Delsarte–Yudin and Cohn–Woo three-point bounds for 19 axes on ℝP³ with the Riesz repulsion 1/r⁵

N = 19 undirected axes in ℝ⁴ act as classical particles. Two at an angle θ have the distance r = sin θ. (As unit quaternions they are orientations of a rigid body, and θ is half the rotation angle.) The energy E sums 1/r⁵ over all 171 pairs, and E₀ is its minimum.

Bounds are rounded outwards (lower ones down, upper ones up). The percentages that pairs and triples leave or close come from the printed bounds, and shares of the slack are rounded so that they add up.

With t = cos²θ, a pair has f(t) = 1/(1 − t)^(5/2). The zonal polynomials of ℝP³ are P₁ = (4t − 1)/3, P₂ = (16t² − 12t + 1)/5, P₃ = (64t³ − 80t² + 24t − 1)/7, P₄ = (256t⁴ − 448t³ + 240t² − 40t + 1)/9, … By the addition theorem, each structure factor S_k = 1 + (2/19) Σ_pairs P_k(t) is a sum of squares. For h = Σ c_k P_k,
E = 180.5 c₀ − 9.5 h(1) + Σ_pairs (f − h) + 9.5 Σ_(k≥1) c_k S_k,
so E₀ ≥ 180.5 c₀ − 9.5 h(1) if h ≤ f and c₁, c₂, … ≥ 0.

Where should h touch f? The uniform moments are ⟨t^j⟩ = 1/4, 1/8, 5/64, … If S₁ to S_m vanished, a particle's 18 partners would have Σ t^j = 19⟨t^j⟩ − 1 = 15/4, 11/8, 31/64, … up to j = m. Rule m, the Gauss or Radau quadrature for these sums, puts w partners at each root t of a polynomial. As f's derivatives are nonnegative, its Hermite interpolant there is an h ≤ f. Each has c_k ≥ 0, and proves E₀ ≥ 9.5 Σ w f. The last column is the rule's own 1 + Σ w P_(m+1)(t), which no real configuration can make negative. All entries are calculated from the unrounded t and w.
m | polynomial | t (w) | f(t) | lower bound | S_(m+1)
1 | 24t − 5 | 5/24 (18) | 1.793 | 306.6 | −1.9
2 | t(30t − 11) | 0 (7.77), 11/30 (10.23) | 1.000, 3.133 | 378.2 | 0.18
At m = 3, 144t² − 48t − 1 has a root outside (0, 1). Rule 2 has S₄ = 3.2, S₅ = −0.46, S₆ = 1.0, S₇ = 1.3, S₈ = 1.5. Imposing S_k ≥ 0 up to k = 14 gives 380.62.

For an explicit h of degree 2, round the nodes to 0, 0.35, 0.35 (doubled where h is tangent). Calculated unrounded and shown to 3 decimals, f's divided differences are
order 0: 1, 2.936, 2.936
order 1: 5.531, 11.291
order 2: 16.459
h = 1 + 5.531t + 16.459t(t − 0.35)
= 1 − 0.23t + 16.459t²
= 3 + 9.086 P₁ + 5.143 P₂.
Here f − h = t(t − 0.35)² f⁽³⁾(ξ)/6 ≥ 0, h(1) = 17.229 and E₀ ≥ 377.

Could real particles follow rule 2? Call its shells A, B. The polynomials ℓ_a = Σ ℓ_ak P_k that are 1 on shell a and 0 on the others are 0.3182 − 2.0455 P₁, 0.6818 + 2.0455 P₁. Sums of their products would be uniform averages, so a pair in shell c, at t, would carry 19 Σ ℓ_ak ℓ_bk P_k(t)/n_k − ℓ_a(1)δ_bc − ℓ_b(1)δ_ac triangles with the other sides a and b, where n_k = 1, 9 counts harmonics. The table uses the unrounded t and ℓ.
ab on c | Gram determinant (best signs) | count
AA on A | 1 | 2.434
AB on A | 0.633 | 4.339
BB on A | 0.267 | 5.888
AA on B | 0.633 | 3.298
AB on B | 0.267 | 4.475
BB on B | 0.344 | 4.752
The counts aren't all integers.

For three distinct particles x, y, z let u = x·y, v = x·z, p = y·z − uv and q = (1 − u²)(1 − v²). The zonal polynomials of the azimuths about x become Q₀ = 1, Q₁ = p, Q₂ = (3p² − q)/2, Q₃ = (5p³ − 3pq)/2, Q₄ = (35p⁴ − 30p²q + 3q²)/8, Q₅ = (63p⁵ − 70p³q + 15pq²)/8, … Averaged over triples, for i, j of the parity of k, M_k[i, j] = 17⟨u^i v^j Q_k⟩ + ⟨u^(i+j) (1 − u²)^k⟩ is positive semidefinite, by the same addition theorem, and the Gram determinant requires q ≥ p². A semidefinite program adds this up to total degree D, and interval arithmetic verifies its bound.
D | moments | nearest shells t (w) with w > 0.06, uncertified | lower bound | seconds
8 | 14 | 0.01 (8.2), 0.37 (9.8) | no gain | 0.3
12 | 33 | 0 (2.4), 0.01 (5.8), 0.37 (9.8) | 380.71 | 0.4
16 | 63 | 0 (4), 0.03 (4.3), 0.14 (0.1), 0.38 (9.5) | 382.53 | 2.5
20 | 107 | 2×10⁻⁵ (3.9), 0.03 (4.1), 0.09 (0.5), 0.38 (6.8), 0.39 (2.6) | 382.97 | 10
24 | 168 | 0.0003 (4.8), 0.04 (3.8), 0.38 (9.3) | 383.08 | 48

The best of 1000 numerical descents has, numerically, 7 kinds of site, with t from 0 to 0.456. Its verified energy gives 383.08 ≤ E₀ ≤ 389.68. Pairs alone leave 2.3% of the upper bound. Triples close 0% of that at D = 8, 1.0% at D = 12, 21.1% at D = 16, 25.9% at D = 20 and 27.2% at D = 24, leaving 1.7%.

At D = 16 the gain over pairs (uncertified) falls to 82% without q ≥ p², 37% without M₁, 69% without M₂, 46% without M₃, 42% without M₄ and 71% without M₅. It stays above 95% without M₀. These tests don't cover the other constraints. At D = 24, S₁ to S₆ are 0, 0.0055, 0.34, 2.7, 0.25, 0.45 in the relaxed optimum (where 0 means under 10⁻⁴) and 0.0066, 0.011, 0.47, 2.3, 0.52, 0.51 in the trial. On the trial, the certificate's slack comes from M₅ (20%), M₄ (19%), penalized triangles (19%), M₃ (13%), M₁ (7%), M₀ (6%) and smaller terms (16%). No pair's slack can exceed the gap, so interval bounds on it show that a ground state has every r ≥ 0.35.